Limits on short-range order in an alloy on the star lattice

The infinite star lattice has sites (0,−5), (−5,0), (5,0), (3,1), (1,3), (0,5), repeated with periods (4,4) and (−4,8), with metric R² = x² + xy + y². A fraction θ of the sites hold solute atoms (n = 1), and the rest host atoms (n = 0). Each symmetry class of pairs has a mean P = ⟨nᵢnⱼ⟩ and a Warren–Cowley parameter α = (P − θ²)/(θ − θ²).

class | R² | example | pairs per site
1 | 3 | (5,0) to (3,1) | 1
2 | 4 | (3,1) to (1,3) | 1/2
3 | 13 | (5,0) to (1,3) | 2

Bound α₃ from both sides, over all arrangements with (θ, α₁, α₂) = (1/5, 0.5, 0.7), (1/2, −0.25, −0.3), (1/3, −0.4, 0.05), (1/5, 0, −0.25) or (1/4, −0.3, −0.1).

An inequality that holds in every state of a small cluster can be averaged over all the cluster's symmetry images. That makes it a linear constraint on the moments (θ, P₁, P₂, P₃) in any configuration, periodic or not. Below, a, b, c, … are the values on a cluster's sites, in order, and brackets give the classes of their pairs. Coexisting domains of periodic structures attain any weighted mean of their moments.

For (1/5, 0.5, 0.7), P = (1 + 4α)/25.
Trivially P₁ ≥ 0, so α₁ ≥ −1/4. Let I be the pure host, with moments (0, 0, 0, 0). Let II be solute atoms only at (−1,−3), (4,−3), (7,0), (−4,3), (1,3), (1,8), with periods (8,8), (−8,16) (24-site cell), with moments (1/4, 0, 0, 0). The mixture (1/5) I + (4/5) II attains it.
On the pair a (5,0), b (3,1) [in class 1], L₁ = ⟨a(1−b)⟩ = θ − P₁ ≥ 0.
P₁ = θ − L₁ ≤ 1/5, so α₁ ≤ 1. Let III be the pure solute, with moments (1, 1, 1, 1). The mixture (4/5) I + (1/5) III attains it.

Now fix α₁ = 0.5, so that P₁ = 3/25.
Trivially P₂ ≥ 0, so α₂ ≥ −1/4. Let IV be solute atoms only at (1,−16), (4,−13), (8,−9), (−1,−8), (9,−8), (0,−7), (3,−4), (−1,−3), (4,−3), (−7,0), (7,0), (17,0), (−9,1), (8,1), (−4,3), (1,3), (−5,5), (0,5), (5,7), (3,8), (−1,9), (0,19), with periods (12,12), (−12,24) (54-site cell), with moments (11/27, 5/27, 0, 1/27). Let V be solute atoms only where x − y ≡ 1 mod 3 (6-site cell), with moments (1/2, 1/2, 0, 0). The mixture (8/15) I + (9/25) IV + (8/75) V attains it.
On (3,1), (1,3) [in class 2], L₂ = ⟨b(1−a)⟩ = θ − P₂ ≥ 0.
P₂ = θ − L₂ ≤ 1/5, so α₂ ≤ 1. Let VI be solute atoms only where x + y ≡ 0 mod 2 (6-site cell), with moments (1/3, 0, 1/3, 0). The mixture (16/25) I + (6/25) VI + (3/25) III attains it.

Now fix α₂ = 0.7, so that P₁ = 3/25 and P₂ = 19/125.
On the triangle a (5,0), b (3,1), c (1,3) [ab in class 1; bc in 2; ac in 3], the integer N = a−b+c has ⟨N⟩ = θ and ⟨N²⟩ = 3θ − 2P₁ − 2P₂ + 2P₃, so N(N−1) ≥ 0 gives L₃ = θ − P₁ − P₂ + P₃ ≥ 0.
P₃ = P₁ + P₂ + L₃ − θ ≥ 9/125, so α₃ ≥ 1/5. The mixture (74/125) I + (6/25) VI + (12/125) V + (9/125) III attains it.
On (4,−1), (5,0), (1,3) [ab in 1; ac, bc in 3], (a+b−c)(a+b−c−1) ≥ 0 gives L₄ = θ + P₁ − 2P₃ ≥ 0.
P₃ = (θ + P₁ − L₄)/2 ≤ 4/25, so α₃ ≤ 3/4. Let VII be solute atoms only where x ≡ 3 mod 4 (6-site cell), with moments (1/3, 0, 0, 1/6). Let VIII be solute atoms only where x − y ≡ 1, 2, 3 mod 8 (12-site cell), with moments (1/2, 1/6, 1/3, 1/3). The mixture (84/125) I + (6/125) VII + (24/125) VIII + (11/125) III attains it. These bounds on α₃ span 44% of a lone pair's range, −1/4 to 1. They rule out α₃ = 0.

For (1/2, −0.25, −0.3), P = (1 + α)/4, so P₁ = 3/16 and P₂ = 7/40.
On the sites of L₄, (a+b+c−1)(a+b+c−2) ≥ 0 gives L₅ = 1 − 3θ + P₁ + 2P₃ ≥ 0.
P₃ = (3θ + L₅ − 1 − P₁)/2 ≥ 5/32, so α₃ ≥ −3/8. Let IX be solute atoms only where x + y ≡ 0, 3, 5 mod 8 (12-site cell), with moments (1/2, 1/6, 1/6, 1/6). Let X be host atoms only where x ≡ 0 mod 2 (6-site cell), with moments (2/3, 1/3, 2/3, 1/3). The mixture (9/320) VI + (141/160) IX + (1/16) V + (9/320) X attains it.
P₃ = (θ + P₁ − L₄)/2 ≤ 11/32, so α₃ ≤ 3/8. Let XI be solute atoms only where 2x + y ≡ 4, 5 mod 6 (6-site cell), with moments (1/2, 1/6, 0, 1/3). The mixture (3/16) VII + (33/80) XI + (27/80) VIII + (1/16) III attains it. These bounds on α₃ span 38% of a lone pair's range, −1 to 1.

For (1/3, −0.4, 0.05), P = (1 + 2α)/9, so P₁ = 1/45 and P₂ = 11/90.
On a (4,−1), b (5,0), c (3,1), d (1,3) [ab, ac, bc in 1; cd in 2; ad, bd in 3], N = a+b+c+d has ⟨N⟩ = 4θ and ⟨N²⟩ = 4θ + 6P₁ + 2P₂ + 4P₃, so (N−1)(N−2) ≥ 0 gives L₆ = 1 − 4θ + 3P₁ + P₂ + 2P₃ ≥ 0.
P₃ = (4θ + L₆ − 1 − 3P₁ − P₂)/2 ≥ 13/180, so α₃ ≥ −7/40. The mixture (8/75) II + (61/150) VII + (11/30) VI + (3/25) IV attains it.
On the sites of L₆, N = a+b+c−d has ⟨N⟩ = 2θ and ⟨N²⟩ = 4θ + 6P₁ − 2P₂ − 4P₃, so N(N−1) ≥ 0 gives L₇ = θ + 3P₁ − P₂ − 2P₃ ≥ 0.
P₃ = (θ + 3P₁ − P₂ − L₇)/2 ≤ 5/36, so α₃ ≤ 1/8. The mixture (1/15) I + (17/30) VII + (7/30) VI + (2/15) VIII attains it. These bounds on α₃ span 20% of a lone pair's range, −1/2 to 1.

For (1/5, 0, −0.25), P = (1 + 4α)/25, so P₁ = 1/25 and P₂ = 0.
Trivially P₃ ≥ 0, so α₃ ≥ −1/4. The mixture (7/25) I + (16/25) II + (2/25) V attains it.
P₃ = (θ + P₁ − L₄)/2 ≤ 3/25, so α₃ ≤ 1/2. The mixture (13/25) I + (6/25) VII + (6/25) XI attains it. These bounds on α₃ span 60% of a lone pair's range, −1/4 to 1.

For (1/4, −0.3, −0.1), P = (1 + 3α)/16, so P₁ = 1/160 and P₂ = 7/160.
Trivially P₃ ≥ 0, so α₃ ≥ −1/3. The mixture (9/160) I + (4/5) II + (21/160) VI + (1/80) V attains it.
P₃ = (θ + 3P₁ − P₂ − L₇)/2 ≤ 9/80, so α₃ ≤ 4/15. The mixture (43/160) I + (3/5) VII + (3/32) VI + (3/80) VIII attains it. These bounds on α₃ span 45% of a lone pair's range, −1/3 to 1.

The searches whose results were kept took 0.03 s, with candidate clusters and inequalities already listed.